Is there a complete gap above band 2 of a face-centred cubic lattice with space group F4₁32?

An atom in the infinite continuum has H = −∇² + V with

V = −8 (cos x cos y cos z + sin x sin y sin z) − 2 (cos 4x cos 2y − cos 4x cos 2z + cyclic).

Lengths are in units of a/2π and energies of (2πħ/a)²/2m, for a cube of side a. Reciprocal vectors G = (h, j, l) have integer entries that are all even or all odd, and |G|² = h² + j² + l². Bound Δ = min E₃(k) − max E₂(k), over the whole Brillouin zone of the primitive cell. “+ cyclic” adds the two images, under x → y → z → x, of all the terms before it in its sum.

Bounds are rounded outwards (lower ones down, upper ones up), and squared distances are rounded up. Percentages and bounds on Δ come from the printed numbers, unless marked “before rounding” or “by slope”.

Term by term V ≥ −(8×2 + 2×6) = −28, and subdividing the cell proves V ≥ v = −8.68. Treated as separate oscillators (uncertified), the wells give Δ ≈ 4.0.

well at (in units of π) | per primitive cell | V | curvatures κ | quanta √(2κ) | lowest level
(0.04, 1/4, 0.46) | 12 | −8.68 | 33.9, 41.1, 75.2 | 8.23, 9.07, 12.3 | 6.12
(0, 0, 0) | 2 | −8.00 | 8.00, 8.00, 8.00 | 4.00, 4.00, 4.00 | −2.00

Symmetry and time reversal leave 1/48 of the zone, a polyhedron with corners Γ = (0, 0, 0), L = (1/2, 1/2, 1/2), X = (1, 0, 0), U = (1, 1/4, 1/4), K = (3/4, 3/4, 0) and W = (1, 1/2, 0), where |k|² ≤ 5/4. Plane waves up to a cutoff give upper bounds. On the rest H(k) ≥ d(G) = (|G| − |k|max)² − 8.68. If every d exceeds −0.3, subtracting Σ V|G⟩⟨G|V/(d + 0.3) over them (Schur) gives a lower matrix, whose levels below −0.3 are lower bounds at every k. Where a coarse search puts the edges, the two matrices give:

G² up to | waves | least d | E₂ at Γ | E₃ at U
8 | 27 | (√11 − 1.12)² − 8.68 ≈ −3.9 | ≤ −1.42, no lower bound | ≤ 0.07, no lower bound
16 | 65 | (√19 − 1.12)² − 8.68 ≈ 1.8 | [−2.06, −1.85] | [−2.41, −0.40]
27 | 169 | (√32 − 1.12)² − 8.68 ≈ 11.9 | [−1.919, −1.877] | [−0.73, −0.61]
40 | 283 | (√43 − 1.12)² − 8.68 ≈ 20.9 | [−1.8956, −1.8945] | [−0.678, −0.659]
56 | 459 | (√59 − 1.12)² − 8.68 ≈ 34.4 | [−1.89539, −1.89483] | [−0.6715, −0.6691]

With 459 waves, the symmetry points and corners show that Δ ≤ −0.66 + 1.9 = 1.24:

k | levels for V = 0 | lower bands, roughly | E₂ | E₃
Γ | 0, 3 (×8) | −3.4 | [−1.90, −1.89] | [−0.38, −0.36]
L | 3/4 (×2), 11/4 (×6) | −3.1 | [−2.48, −2.47] | [−0.50, −0.49]
X | 1 (×2), 2 (×4) | −2.8 | [−2.83, −2.82] | [−0.64, −0.63]
W | 5/4 (×4) | −2.8 | [−2.83, −2.82] | [−0.65, −0.64]
U | 9/8 (×3) | −2.9 | [−2.74, −2.73] | [−0.68, −0.66]

In between, use that H(k) − |k|² is affine in k. Cut the domain into eight cells and freeze the two lowest states of each centre. Their top Ritz value is at least E₂ and convex in k, so the corners prove E₂ ≤ −1.39:

corners (worst 6 cells) | top Ritz value there
Γ, L, K, (1/2, 1/4, 0) | −1.39, −2.31, −2.51, −2.25
Γ, X, (1/2, 1/8, 1/8), (1/2, 1/4, 0) | −1.43, −2.55, −2.27, −2.27
Γ, L, (1/2, 1/8, 1/8), (1/2, 1/4, 0) | −1.51, −2.31, −2.24, −2.24
(1/2, 1/4, 0), L, K, W | −2.24, −2.18, −2.64, −2.69
(1/2, 1/4, 0), L, U, W | −2.24, −2.19, −2.63, −2.67
(1/2, 1/4, 0), X, U, W | −2.19, −2.71, −2.68, −2.71

For E₃, cut the domain afresh, and in each cell add to the lower matrix a large multiple of the projector on the centre's two lowest states. That has rank two, so the least eigenvalue μ is still at most E₃. For any point c, μ − |k − c|² is concave in k, so its least value at the corners bounds the whole cell. With rounded entries this gives E₃ ≥ −1.08:

corners (worst 6 cells) | μ there | c | squared distance to c | least difference
Γ, L, U, (1/2, 1/4, 0) | −0.81, −0.62, −0.78, −0.61 | (0.49, 0.12, 0.12) | 0.27, 0.29, 0.30, 0.04 | −1.08
Γ, X, (1/2, 1/8, 1/8), (1/2, 1/4, 0) | −0.75, −0.66, −0.54, −0.57 | (0.46, 0, 0) | 0.22, 0.30, 0.04, 0.07 | −0.97
(1/2, 1/4, 0), L, U, W | −0.62, −0.75, −0.73, −0.75 | (0.75, 0.5, 0.25) | 0.19, 0.13, 0.13, 0.13 | −0.88
(1/2, 1/4, 0), L, K, W | −0.63, −0.75, −0.75, −0.72 | (0.72, 0.53, 0.25) | 0.19, 0.12, 0.12, 0.15 | −0.87
(3/8, 3/8, 0), L, K, (1/2, 1/4, 0) | −0.59, −0.67, −0.81, −0.61 | (0.67, 0.67, 0.16) | 0.20, 0.18, 0.04, 0.24 | −0.85
Γ, L, (3/8, 3/8, 0), (1/2, 1/4, 0) | −0.71, −0.57, −0.59, −0.60 | (0.2, 0.2, 0.2) | 0.12, 0.27, 0.11, 0.14 | −0.84

Conversely, E₂ ≥ −1.89539 at Γ and E₃ ≤ −0.6728 at (23/32, 11/16, 0), found by the bisection below, so Δ ≤ 1.22259. The slack is the distance to that, as a share of its size. Now bisect the worst cell repeatedly, each half keeping its parent's bound if that is better. Here the corner values and distances aren't rounded. For comparison, the last column uses only that √(E + 8.68) has slope at most 1 in k, with at least as many cells.

cells | max E₂ ≤ | min E₃ ≥ | Δ ≥ | slack | time | Δ ≥, by slope
3 + 3 | −1.14 | −1.18 | −0.04 | 103% | 2.6 s | −6.29
8 + 8 | −1.39 | −1.08 | 0.31 | 75% | 8.8 s | −4.52
40 + 40 | −1.888 | −0.733 | 1.155 | 5.5% | 39 s | −1.49
200 + 200 | −1.8948 | −0.6788 | 1.2160 | 0.54% | 180 s | −0.02
200 + 800 | −1.8948 | −0.6749 | 1.2199 | 0.22% | 680 s | 0.55

So 1.2199 ≤ Δ ≤ 1.22259, and the gap is complete. Before rounding, the cutoff's uncertainty in the two levels behind the upper bound makes up 94% of this interval. Discarding the cells whose bounds rule them out puts the maximum within 0.035 of Γ, up to symmetry. The oscillator estimate is about 3.3 times the gap.

The same proof at other depths gives:

V scaled by | max E₂ | min E₃ | Δ
0.25 | [2.14, 2.15] | [1.31, 1.33] | [−0.84, −0.81]
0.5 | [0.87, 0.88] | [0.98, 0.99] | [0.10, 0.12]
0.75 | [−0.49, −0.48] | [0.26, 0.27] | [0.74, 0.76]
1 | [−1.89539, −1.8948] | [−0.6749, −0.6728] | [1.2199, 1.22259]

The gap opens between 0.25 and 0.5 times this depth.